Heat-bath dynamics of an Ising chain with second-neighbour coupling

Each site of an infinite chain has a spin + or −. A configuration's weight has a factor 1/3 for each pair of equal neighbours, 2 for each equal pair at distance 2 and 2 for each + spin. At rate 1 each site is redrawn given all the others. Bound the generator's gap Δ in equilibrium.

All bounds are rounded outwards (lower ones down, upper ones up), and net rates are rounded down. The percentage width comes from the printed bounds, as does the factor after “at least”, which is rounded down.

Minus the generator is H = Σhᵢ, with projectors hᵢ = 1 − (conditional average over site i). In each context, with a dot for that site, the odds of +:− are
8:9 in ++·++
2:9 in ++·+− −+·++
8:1 in ++·−+ +−·++
2:1 in ++·−− +−·+− −+·−+ −−·++
72:1 in +−·−+
18:1 in +−·−− −−·−+
1:18 in −+·+−
1:2 in −+·−− −−·+−
9:2 in −−·−−

Path coupling gives Δ ≥ κ if a one-site difference between two copies always heals faster, by κ, than it spreads. It spreads to a neighbour at the difference of that neighbour's two flip rates. The worst contexts, one for each net rate:
context | healing rate | spreading rates at offsets −2,−1,1,2 | net
−++−·−−+− | 1 | 1/3, 16/33, 16/57, 1/3 | −271/627
+++−·+−−− | 1 | 2/9, 64/153, 16/33, 1/3 | −0.459
++++·++−− | 1 | 54/187, 64/153, 16/33, 1/3 | −52/99
−++−·+−−− | 1 | 1/3, 64/153, 16/33, 1/3 | −0.570
−++−·−++− | 1 | 1/3, 16/33, 16/33, 1/3 | −7/11
So it fails.

On 2 free sites (in parentheses) between fixed ones, the slowest blocks of H are
++(++,+−,−+,−−)++: [[162,−81,−81,0], [−72,89,0,−17], [−72,0,89,−17], [0,−136,−136,272]]/153, eigenvalues 0, 89/153, 217/153, 2
++(++,+−,−+,−−)+− (and 1 more with this spectrum): [[2268,−1377,−891,0], [−306,493,0,−187], [−792,0,1353,−561], [0,−1496,−1122,2618]]/1683, characteristic polynomial x(x − 2)(5049x² − 10098x + 4025), eigenvalues 0, 0.550, 1.45, 2
++(++,+−,−+,−−)−− (and 3 more with this spectrum): [[722,−209,−513,0], [−418,627,0,−209], [−114,0,147,−33], [0,−418,−594,1012]]/627, characteristic polynomial x(x − 2)(1881x² − 3762x + 1625), eigenvalues 0, 0.631, 1.37, 2
+−(++,+−,−+,−−)−+ (and 2 more with this spectrum): [[38,−19,−19,0], [−38,41,0,−3], [−38,0,41,−3], [0,−54,−54,108]]/57, eigenvalues 0, 41/57, 73/57, 2
−+(++,+−,−+,−−)+− (and 1 more with this spectrum): [[54,−27,−27,0], [−6,17,0,−11], [−6,0,17,−11], [0,−22,−22,44]]/33, eigenvalues 0, 17/33, 49/33, 2

On 3 free sites, the slowest blocks of H are
++(+++,++−,+−+,+−−,−++,−+−,−−+,−−−)−− (and 1 more with this spectrum): [[943/561,−1/3,−9/11,0,−9/17,0,0,0], [−2/3,20/11,0,−1/3,0,−9/11,0,0], [−2/11,0,650/1881,−1/19,0,0,−1/9,0], [0,−2/3,−18/19,37/19,0,0,0,−1/3], [−8/17,0,0,0,25/17,−2/3,−1/3,0], [0,−2/11,0,0,−1/3,356/627,0,−1/19], [0,0,−8/9,0,−2/3,0,172/99,−2/11], [0,0,0,−2/3,0,−18/19,−9/11,1525/627]], eigenvalues 0, 0.294, 1.20, 1.32, 1.53, …
−+(+++,++−,+−+,+−−,−++,−+−,−−+,−−−)−− (and 1 more with this spectrum): [[1235,−209,−513,0,−513,0,0,0], [−418,1221,0,−209,0,−594,0,0], [−114,0,356,−33,0,0,−209,0], [0,−418,−594,1430,0,0,0,−418], [−114,0,0,0,741,−418,−209,0], [0,−33,0,0,−209,275,0,−33], [0,0,−418,0,−418,0,950,−114], [0,0,0,−209,0,−594,−513,1316]]/627, eigenvalues 0, 0.322, 1.14, 1.42, 1.51, …

The transfer matrix on ++, +−, −+, −− is [[4,3,0,0], [0,0,12,1], [2,6,0,0], [0,0,6,2]]/3. From 9x⁴ − 18x³ − 64x² + 108x − 36 = 0 its top eigenvalue is 3.174, with left vector (1, 2.055, 2.762, 0.2732) and right (1, 1.841, 1.370, 1.093). Unrounded, these give P(+++) = 0.0474, P(++−) = 0.0654, P(+−+) = 0.4002, P(+−−) = 0.0266, P(−++) = 0.0654, P(−+−) = 0.3613, P(−−+) = 0.0266, P(−−−) = 0.0071.

Upper bounds. A test function Σₓe^(ikx)uₓ gives Δ ≤ f/S, its Dirichlet form over its variance, per site. Below, [w] is 1 where the string w occurs and 0 elsewhere. For u = spin at k = π, f sums probability × rate × |change|² over one direction of each move that contributes: ++(−→+)++ 0.00940 × 8/17 × 4; ++(−→+)+− 0.0519 × 2/11 × 4; ++(−→+)−+ 0.00322 × 8/9 × 4; ++(−→+)−− 0.000856 × 2/3 × 4; −+(−→+)++ 0.0519 × 2/11 × 4; −+(−→+)+− 0.287 × 1/19 × 4; −+(−→+)−+ 0.0178 × 2/3 × 4; −+(−→+)−− 0.00473 × 1/3 × 4; +−(−→+)++ 0.00322 × 8/9 × 4; +−(−→+)+− 0.0178 × 2/3 × 4; +−(−→+)−+ 0.00441 × 72/73 × 4; +−(−→+)−− 0.00117 × 18/19 × 4; −−(−→+)++ 0.000856 × 2/3 × 4; −−(−→+)+− 0.00473 × 1/3 × 4; −−(−→+)−+ 0.00117 × 18/19 × 4; −−(−→+)−− 0.000312 × 9/11 × 4. S is the Fourier sum of the covariances at all distances, and both come from unrounded values. The best few distinct bounds from each length of string, with k the best multiple of π/2 or π/3 for each u:
u | mean | covariance at distance 0, 1, … | k | S | f | Δ ≤
spin | 0.0791 | 0.994, −0.713, 0.626 | π | 9.74 | 0.316 | 0.0325
[++] | 0.113 | 0.100, 0.0347, 0.00718 | 0 | 0.1946 | 0.1874 | 0.964
[+−] | 0.427 | 0.245, −0.182, 0.157 | π | 2.4501 | 0.11272 | 0.0461
[+−+] | 0.400 | 0.240, −0.160, 0.158 | π | 2.38 | 0.0875 | 0.0368
[−+−] | 0.361 | 0.231, −0.131, 0.156 | π | 2.2113 | 0.11299 | 0.0511
[+−+−] | 0.339 | 0.224, −0.115, 0.154, −0.115 | π | 2.15 | 0.137 | 0.0638
Optimizing u on 3, 4, 5, 7, 9 sites (4, 8, 16, 64, 256 parameters, 0.4 s) gives Δ ≤ 0.0315, 0.0312, 0.0308, 0.0306, 0.0306 at k = π.

Lower bounds. Let εₘ be the least nonzero level of m consecutive terms with the worst fixed boundary. Terms more than 2 apart commute, so their products are ≥ 0, and ‖h‖ ≤ 1. Squaring the block and adding its translates, as Knabe did, then gives Δ ≥ (mεₘ − 2²)/(m − 2), which no length below makes positive. More flexibly, a semidefinite program makes Σᵢⱼhᵢhⱼ/(m − |i − j|) − γΣhᵢ/m + Y⊗1 − 1⊗Y ≥ 0 on the block, where Y acts on the excited states of m − 1 terms, within each class of strings that they connect. Over all translates Y cancels and only distant products are missing, so H² ≥ γH and Δ ≥ γ.
m | largest matrix | εₘ ≥ | that boundary | unknowns in Y | γ | seconds
3 | 8 | 0.2943 | ++…−− | 96 | fails (≈ −0.050) | 0.03
4 | 16 | 0.1962 | −−…−− | 448 | 0.0105 | 0.1
5 | 32 | 0.1545 | ++…−− | 1920 | 0.0147 | 3
6 | 64 | 0.1242 | −−…−− | 7936 | 0.0257 | 78
7 | 128 | 0.1051 | ++…−− | – | not run | 0.2
8 | 256 | 0.0897 | ++…++ | – | not run | 0.8

What mattered at m = 5. Each version of that inequality is limited by a worst block state (uncertified), whose products at distance 0, 1, … add up to about the best γ, in units of its energy. With Y = 0 it has 13, 21, 32, 21, 13% of its energy on successive terms (averaged over degenerate states), whereas Y forces equal shares.
version | % of its energy in the leading contexts | products by distance | γ
Y = 0 | ++·+−: 13, −+·++: 13, ++·++: 12, +−·+−: 12, the rest: 50 | 1.000, −0.753, −0.405, 0.004, 0.002 | none
no products beyond distance 2 | +−·+−: 16, −+·−+: 16, ++·++: 13, ++·+−: 12, the rest: 43 | 1.0000, −0.6378, −0.3521 | 0.0101
full | +−·+−: 22, −+·−+: 22, ++·+−: 14, −+·++: 14, the rest: 28 | 1.0000, −0.6853, −0.3003, 0.0001, 0.0002 | 0.0147

So 0.0257 ≤ Δ ≤ 0.0306, a width of 16% of the upper bound. The level ε₈ exceeds Δ by a factor of at least 2.9.